Randomly frozen atoms in a harmonic breathing kagome lattice: the zero-point energy

Atoms of mass 1 on the infinite breathing kagome lattice (up and down triangles share corners) have one displacement x each. A site has 2 up bonds and 2 down bonds. A bond costs ½K(x_i − x_j)², with K = 4 (up) and 1 (down), and each site has a tether 8x². Independently, with probability 3/4, each atom is frozen in place.
Bound the quantum ground-state energy per atom, e, with ħ = 1.

Bounds and ranges, including those in percent, are rounded outwards (lower ends down, upper ends up). Gaps and other percentages come from the printed bounds.

Let ξ = 1 or 0 be the factor on an atom's inverse mass, so that ξ_k = ⟨ξᵏ⟩ = 1/4 for every k ≥ 1. With D the force-constant matrix in mass-weighted coordinates, e = ½ tr √D per atom. This is 2.531814 to 2.531815 if every ξ = 1, and 0 if every ξ = 0. It is jointly concave in the ξ's and, as a trace norm, jointly convex in their square roots. By Jensen's inequality, the uniform crystal with ξ = 1/4 gives e ≤ 1.266, and that with ξ = 1/16 = ⟨√ξ⟩² gives e ≥ 0.632. The latter is also the energy of two pure domains, up to rounding.

At most μ₀ = 1/4 mode per atom can have ω > 0. The moments μ_k = tr Dᵏ per atom are sums over closed walks on the atoms. Staying has the weight 26/m, and stepping along a bond −K/m. Using one atom j times brings a factor ξ_j:
μ₁ = 26ξ₁ = 13/2
μ₂ = 676ξ₂ + 34ξ₁² = 1369/8
μ₃ = 17576ξ₃ + 2652ξ₁ξ₂ − 130ξ₁³ = 145847/32
μ₄ = 456976ξ₄ + 91936ξ₁ξ₃ + 46482ξ₂² − 12236ξ₁²ξ₂ = 1963263/16

Now 2e sums ω over the modes, and μ_k sums ω²ᵏ. By Hölder's inequality, e ≤ ½√(μ₀μ₁) ≤ 0.6374 and e ≥ ½√(μ₁³/μ₂) ≥ 0.6334. Polynomials that are nonnegative for ω ≥ 0 and have no odd power beyond ω, summed over the modes, do better:
(ω − 5)⁴(ω² + 20ω + 125) = ω⁶ − 125ω⁴ + 9375ω² − 50000ω + 78125 ≥ 0, so 100000e ≤ 78125μ₀ + 9375μ₁ − 125μ₂ + μ₃, or e ≤ 0.6364.
ω(ω − 5)⁴(ω³ + 20ω² + 145ω + 400) = ω⁸ − 105ω⁶ + 4375ω⁴ − 109375ω² + 250000ω ≥ 0, so 500000e ≥ 109375μ₁ − 4375μ₂ + 105μ₃ − μ₄, or e ≥ 0.6362.

Such polynomials with n double roots need the moments up to μ_2n, and the best roots are Gauss nodes. The moments are exact, from an expansion in the fluctuations of ξ with the listed number of terms.
n | μ_2n/μ_(2n−1) | terms | e ≥ | e ≤ | gap/upper bound | seconds from n − 1 to n
2 | 26.9 | 302 | 0.636292 | 0.636353 | 0.0096% | 0.003
3 | 27.4 | 1656 | 0.636343 | 0.636345 | 0.00031% | 0.004
In all, 0.636343 ≤ e ≤ 0.636345.

The random mixture lies 0.535% to 0.536% above two pure domains. At other probabilities, with n = 6:
probability | μ₁ | μ₂ | e ≥ | e ≤ | excess over domains
0.1 | 23.4 | 635.94 | 2.280352 | 2.280353 | 0.075% to 0.076%
0.25 | 19.5 | 526.125 | 1.902398 | 1.902399 | 0.186% to 0.187%
0.5 | 13 | 346.5 | 1.270526 | 1.270527 | 0.364% to 0.365%
0.9 | 2.6 | 67.94 | 0.254788 | 0.254789 | 0.634% to 0.635%